Three-spin clusters in a Heisenberg magnet on a 3 × 3 grid

Site i has spin sᵢ and spin vector Sᵢ (ħ = 1). Enclose the lowest eigenvalue E₀ of
  (a) H = S₁·S₂ + S₁·S₄ + S₂·S₃ + 3S₂·S₅ + S₃·S₆ − S₄·S₅ + 3S₄·S₇ − S₅·S₆ + S₅·S₈ + 3S₆·S₉ + 3S₇·S₈ + 3S₈·S₉, with all spins 1/2
  (b) H = 2S₁·S₂ + 2S₁·S₄ + S₂·S₃ + S₂·S₅ + 2S₃·S₆ + 2S₄·S₅ + S₄·S₇ + 2S₅·S₆ + S₅·S₈ + S₆·S₉ + 2S₇·S₈ + 4S₈·S₉, with all spins 1/2

Bounds are rounded outwards (lower ones down, upper ones up). Percentages come from the rounded numbers as printed.

(a) Giving each term its own lowest eigenvalue, E₀ ≥ −31/2. On the doublets of three spins ½, the swaps 2Sᵢ·Sⱼ + ½ act as reflections in mirrors 60° apart. So a cluster with couplings u, v, w has the levels −(u + v + w)/4 ± R/2, with R² = u² + v² + w² − uv − uw − vw, and a quartet at (u + v + w)/4. Split H into these parts:
  −S₄·S₅ ≥ −1/4
  −S₅·S₆ ≥ −1/4
  S₁·S₂ + S₂·S₅ has R² = 1 + 1 − 1 = 1, minimum −1
  S₁·S₄ + S₄·S₇ has R² = 1, minimum −1
  S₂·S₃ + S₂·S₅ has R² = 1, minimum −1
  S₂·S₅ + S₅·S₈ has R² = 1, minimum −1
  S₃·S₆ + S₆·S₉ has R² = 1, minimum −1
  2S₄·S₇ + 2S₇·S₈ has R² = 4 + 4 − 4 = 4, minimum −2
  2S₆·S₉ + 2S₈·S₉ has R² = 4, minimum −2
  S₇·S₈ + S₈·S₉ has R² = 1, minimum −1
The shared terms add up: 1 + 1 + 1 = 3 for S₂·S₅; 1 + 2 = 3 for S₄·S₇, S₆·S₉; 2 + 1 = 3 for S₇·S₈, S₈·S₉. So E₀ ≥ −21/2 = −10.5.

For an upper bound, take 2a − b − c, where a = (1,4)(2,5)(6,9)(7,8), b = (1,6)(2,5)(4,7)(8,9), c = (1,8)(2,5)(4,7)(6,9) are products of singlets (↑↓ − ↓↑)/√2, with the free spin up. Between two of them, Sᵢ·Sⱼ is −3/4 or 3/4 times the overlap if their bonds link i to j in an odd or even number of steps, and otherwise 0. So
  ⟨a|H|a⟩ = (3/4)(−1 − 3 − 3 − 3) = −15/2
  ⟨a|b⟩ = −1/4, ⟨a|H|b⟩ = (−3/16)(−1 − 3 − 3 − 3 − 3 − 3) = 3
  ⟨a|c⟩ = −1/2, ⟨a|H|c⟩ = (−3/8)(−1 − 3 − 3 − 3 − 3) = 39/8
  ⟨b|H|b⟩ = (3/4)(−3 − 3 − 3) = −27/4
  ⟨b|c⟩ = 1/2, ⟨b|H|c⟩ = (3/8)(−3 − 3 − 3 − 3) = −9/2
  ⟨c|H|c⟩ = (3/4)(−3 − 3 − 3) = −27/4
and ⟨H⟩ = [4·(−15/2) − 4·3 − 4·(39/8) − 27/4 + 2·(−9/2) − 27/4]/[4 − 4·(−1/4) − 4·(−1/2) + 1 + 2·(1/2) + 1] = −42/5 = −8.4.

Hence −10.5 ≤ E₀ ≤ −8.4, a gap of 25% of the trial energy's depth below the spectrum's mean (at 0). Numerically (uncertified) E₀ ≈ −8.8425, so the lower bound has 79% of the slack.

(b) Term by term, E₀ ≥ −63/4. Split H into these parts:
  2S₁·S₂ + 2S₁·S₄ has R² = 4, minimum −2
  S₂·S₃ + S₃·S₆ has R² = 1, minimum −1
  (1/2)S₂·S₅ + (1/2)S₄·S₅ has R² = 1/4 + 1/4 − 1/4 = 1/4, minimum −1/2
  (1/2)S₂·S₅ + (1/2)S₅·S₆ has R² = 1/4, minimum −1/2
  S₃·S₆ + S₅·S₆ has R² = 1, minimum −1
  (1/2)S₄·S₅ + (1/2)S₅·S₆ has R² = 1/4, minimum −1/2
  S₄·S₅ + S₄·S₇ has R² = 1, minimum −1
  S₅·S₈ + S₈·S₉ has R² = 1, minimum −1
  S₆·S₉ + S₈·S₉ has R² = 1, minimum −1
  2S₇·S₈ + 2S₈·S₉ has R² = 4, minimum −2
Here 1 + 1 = 2 for S₃·S₆; 1/2 + 1/2 = 1 for S₂·S₅; 1/2 + 1/2 + 1 = 2 for S₄·S₅; 1/2 + 1 + 1/2 = 2 for S₅·S₆; 1 + 1 + 2 = 4 for S₈·S₉. So E₀ ≥ −21/2 = −10.5.

For an upper bound, take 3a + 2b + 2c − d, where a = (1,2)(3,6)(4,5)(8,9), b = (1,4)(2,3)(5,6)(8,9), c = (1,4)(2,5)(3,6)(8,9), d = (1,2)(3,6)(4,5)(7,8). So
  ⟨a|H|a⟩ = (3/4)(−2 − 2 − 2 − 4) = −15/2
  ⟨a|b⟩ = 1/4, ⟨a|H|b⟩ = (3/16)(−2 − 2 − 1 − 1 − 2 − 2 − 2 − 4) = −3
  ⟨a|c⟩ = 1/2, ⟨a|H|c⟩ = (3/8)(−2 − 2 − 1 − 2 − 2 − 4) = −39/8
  ⟨a|d⟩ = −1/2, ⟨a|H|d⟩ = (−3/8)(−2 − 2 − 2 − 2 − 4) = 9/2
  ⟨b|H|b⟩ = (3/4)(−2 − 1 − 2 − 4) = −27/4
  ⟨b|c⟩ = 1/2, ⟨b|H|c⟩ = (3/8)(−2 − 1 − 1 − 2 − 2 − 4) = −9/2
  ⟨b|d⟩ = −1/8, ⟨b|H|d⟩ = (−3/32)(−2 − 2 − 1 − 1 − 2 − 2 − 2 − 2 − 4) = 27/16
  ⟨c|H|c⟩ = (3/4)(−2 − 1 − 2 − 4) = −27/4
  ⟨c|d⟩ = −1/4, ⟨c|H|d⟩ = (−3/16)(−2 − 2 − 1 − 2 − 2 − 2 − 4) = 45/16
  ⟨d|H|d⟩ = (3/4)(−2 − 2 − 2 − 2) = −6
and ⟨H⟩ = [9·(−15/2) + 12·(−3) + 12·(−39/8) − 6·(9/2) + 4·(−27/4) + 8·(−9/2) − 4·(27/16) + 4·(−27/4) − 4·(45/16) − 6]/[9 + 12·(1/4) + 12·(1/2) − 6·(−1/2) + 4 + 8·(1/2) − 4·(−1/8) + 4 − 4·(−1/4) + 1] = −606/71 ≤ −8.5352.

Hence −10.5 ≤ E₀ ≤ −8.5352, a gap of 23% of the trial energy's depth below the spectrum's mean (at 0). Numerically E₀ ≈ −9.0187, so the lower bound has 75% of the slack.